Weighted clusters for the spin-1/2 Heisenberg model on a five-coordinated tetragonal net, J = (0.4, 0.5, 1)

Spins 1/2 sit on an infinite five-coordinated tetragonal net. Its 3D cell has eight sites (A1 to A8), and A7(1,1,1) is A7 shifted by (1,1,1) cells. Each cell's 20 bonds form three symmetry classes:
class 1, J₁ = 0.4: A1–A3, A1–A4, A2–A5, A2–A7, A3–A6, A4–A6, A5–A8, A7–A8 (making squares)
class 2, J₂ = 0.5: A1–A7(1,1,1), A2–A4(0,0,1), A3–A8(0,0,−1), A5–A6(−1,−1,−1) (making dimers)
class 3, J₃ = 1: A1–A2, A1–A8(0,1,0), A2–A6(−1,0,0), A3–A5(1,1,0), A3–A7(0,1,0), A4–A5(1,0,0), A4–A7, A6–A8(1,1,0) (making squares)
H = Σ J Sᵢ·Sⱼ counts each bond once, with ħ = 1. Bound the ground-state energy per site, e.

Bounds are rounded outwards (lower ones down, upper ones up). Gaps and percentages come from the printed numbers.

Let c₁, c₂, c₃ be the means of ⟨S·S⟩ over each class. Then e = 0.4 c₁ + 0.25 c₂ + c₃. Adding angular momenta shows c₂ + 2c₃ ≥ −5/4 on a three-arm star (A1, A2, A8(0,1,0), A7(1,1,1)), c₁ + 2c₃ ≥ −5/4 on a three-arm star (A1, A2, A3, A8(0,1,0)) and 2c₁ + 2c₃ ≥ −3/2 on a four-arm star (A1, A2, A3, A4, A8(0,1,0)). Multiplying by 0.25, 0.1 and 0.15 and summing gives e ≥ −0.6625.

Any state bounds e from above. These repeat a unit along the given cell vectors, perhaps with commuting or disjoint gates on top, so that interval arithmetic can evaluate them on the infinite lattice.
optimized unit | repeated by | e ≤
16 unentangled spins | (1,1,2) (1,0,0) (0,1,0) | −0.4125 + 10⁻⁶
16 spins with 40 commuting gates exp(−iθSᶻSᶻ), one a bond, in local axes | (1,1,2) (1,0,0) (0,1,0) | −0.5259
one 16-site cluster | (1,1,2) (1,0,0) (0,1,0) | −0.5286
one 16-site cluster joined by four 4-site gates | (1,1,2) (1,0,0) (0,1,0) | −0.5386

For Anderson's cluster bound, spread one cell's total couplings, 3.2 for c₁, 2 for c₂ and 8 for c₃, over the matching terms in a cluster, to make an operator W. Averaged over its symmetry copies, ⟨W⟩ = 8e in the ground state, so e ≥ λ/8 for its lowest eigenvalue λ. The weights can be tuned, and other terms added with weights that cancel over equivalent places, since neither changes that average. These are five of 38 clusters tried with tuned weights, each the best trade-off of bound and simplicity in its size range, except III, picked as a weaker contrast:
I, A1 with its five neighbours and two further sites: A1, A7(1,1,1), A3, A4, A6, A2, A8(0,1,0), A6(−1,0,0)
II, A1 with its five neighbours and three further sites: A1, A7(1,1,1), A3, A4, A6, A2, A8(0,1,0), A6(−1,0,0), A5(1,1,1)
III, a square with four of its twelve neighbours and four further sites: A1, A2, A7, A4, A3, A5, A6, A8, A3(0,0,1), A8(0,0,−1), A5(1,1,1), A6(−1,−1,−1)
IV, a class-3 square with nine of its twelve neighbours: A1, A2, A6(−1,0,0), A8(0,1,0), A3, A7(0,1,0), A5(0,1,0), A3(−1,0,0), A4, A7, A5, A4(−1,0,0), A5(0,1,1)
V, a class-3 square with its twelve neighbours: A1, A2, A6(−1,0,0), A8(0,1,0), A4(0,0,1), A3(0,1,1), A5(0,1,1), A7(1,1,1), A3, A4, A5, A7, A3(−1,0,0), A4(−1,0,0), A5(0,1,0), A7(0,1,0)

The table has certified lower bounds on e, with the number of free weights in brackets. The gap is from a row's best bound to the best trial state's energy, relative to that energy's magnitude, 0.5386.
cluster | sites | bonds by class | equal weights | tuned weights | added pair terms | added four-site terms | gap | seconds
I | 8 | 4+1+4 | −0.6746 | −0.6044 (2) | −0.5997 (4) | none free | 11% | 0.2
II | 9 | 4+2+4 | −0.6725 | −0.6044 (3) | −0.5948 (8) | −0.5946 (18) | 10% | 0.3
III | 12 | 8+4+4 | −0.8503 | −0.8127 (3) | −0.8127 (4) | −0.8127 (10) | 51% | 0.5
IV | 13 | 8+1+8 | −0.7458 | −0.6004 (6) | −0.5935 (25) | not run | 10% | 10
V | 16 | 8+4+8 | −0.7030 | −0.5883 (1) | −0.5878 (2) | not run | 9.1% | 20
On V, tuned weights close 70% of the gap from −0.7030 and added pair terms 0.30%. The 9 sites of II beat the 12 of III by 0.2181.

Number the sites of V from 1 to 16. Each row's terms share its weight evenly.
for | terms | equal weight | mean in a ground state of that W | tuned weight
c₁ | 1–9, 1–10, 2–11, 2–12, 3–13, 3–14, 4–15, 4–16 | 3.2 | −0.138 | 3.2
c₂ | 1–8, 2–5, 3–7, 4–6 | 2 | −0.389 | 2
c₃ | 1–2, 1–4, 2–3, 3–4 | 4 | −0.385 | 7.8
c₃ | 9–16, 10–12, 11–14, 13–15 | 4 | −0.716 | 0.2
Equal weights let c₃ be −0.716 on 9–16 but −0.385 on the equivalent 1–2. Tuning gives these two terms the weights 0.050 and 2.0, and both means become −0.429 in a mixture of the tuned W's lowest states. For total Sᶻ = 0, 1, 2, 3, 4, W's lowest levels are −4.7065, −4.6760, −4.6141, −4.5185, −4.3847, and no other sector goes below the least of them. With these rounded weights, interval Cholesky factorization proves W ≥ −4.7066, so e ≥ −0.5884. The table's −0.5883 comes from a separate certificate, with the weights tuned to seven decimals.

That optimum still tells apart operators that the lattice makes equivalent. Added terms equalize the set below.
added terms | mean beforehand | weight
S·S on 5–7, 5–8, 6–7, 6–8 | −0.337 | −0.2
S·S on 9–11, 10–15, 12–13, 14–16 | −0.282 | 0.2
The four earlier weights are now 3.2, 2, 7.6, 0.4. With this rounding, W ≥ −4.7018, so e ≥ −0.5878, a gain of 0.0006.

So −0.5878 ≤ e ≤ −0.5386, which is 0.1261 to 0.1753 below the unentangled state's −0.4125. Quantum Monte Carlo on 1728 sites at temperature 1/40 gives an uncertified −0.5476 ± 0.0001, 82% of the way from the lower bound to the upper.
uncertified mean | optimum of cluster V | best trial state | difference × coefficient in e
c₁ | −0.2339 | −0.1762 | 0.0231
c₂ | −0.2673 | −0.2102 | 0.0143
c₃ | −0.4273 | −0.4156 | 0.0117
The last column adds up to 0.0491, which differs from cluster V's gap of 0.0492 owing to rounding.

Retuning cluster IV, without added terms, at other values of J₁ gives these bounds, beside its uncertified means:
J₁ | e ≥ | c₁ | c₂ | c₃
−0.2 | −0.5607 | 0.15 | −0.33 | −0.45
0 | −0.5351 | 0.04 | −0.28 | −0.47
0.2 | −0.5587 | −0.17 | −0.30 | −0.45
0.6 | −0.6536 | −0.29 | −0.33 | −0.40
0.8 | −0.7154 | −0.33 | −0.32 | −0.37
1.2 | −0.8583 | −0.38 | −0.30 | −0.32
Used as a trial state at another J₁, the original ground state has energy e + (c₁)(J₁ − 0.4), which can't be below that row's bound. Since e ≤ −0.5386, J₁ = 1.2 gives c₁ ≥ (−0.8583 + 0.5386)/0.8 ≥ −0.400 and J₁ = 0 gives c₁ ≤ (−0.5351 + 0.5386)/(−0.4) ≤ −0.008.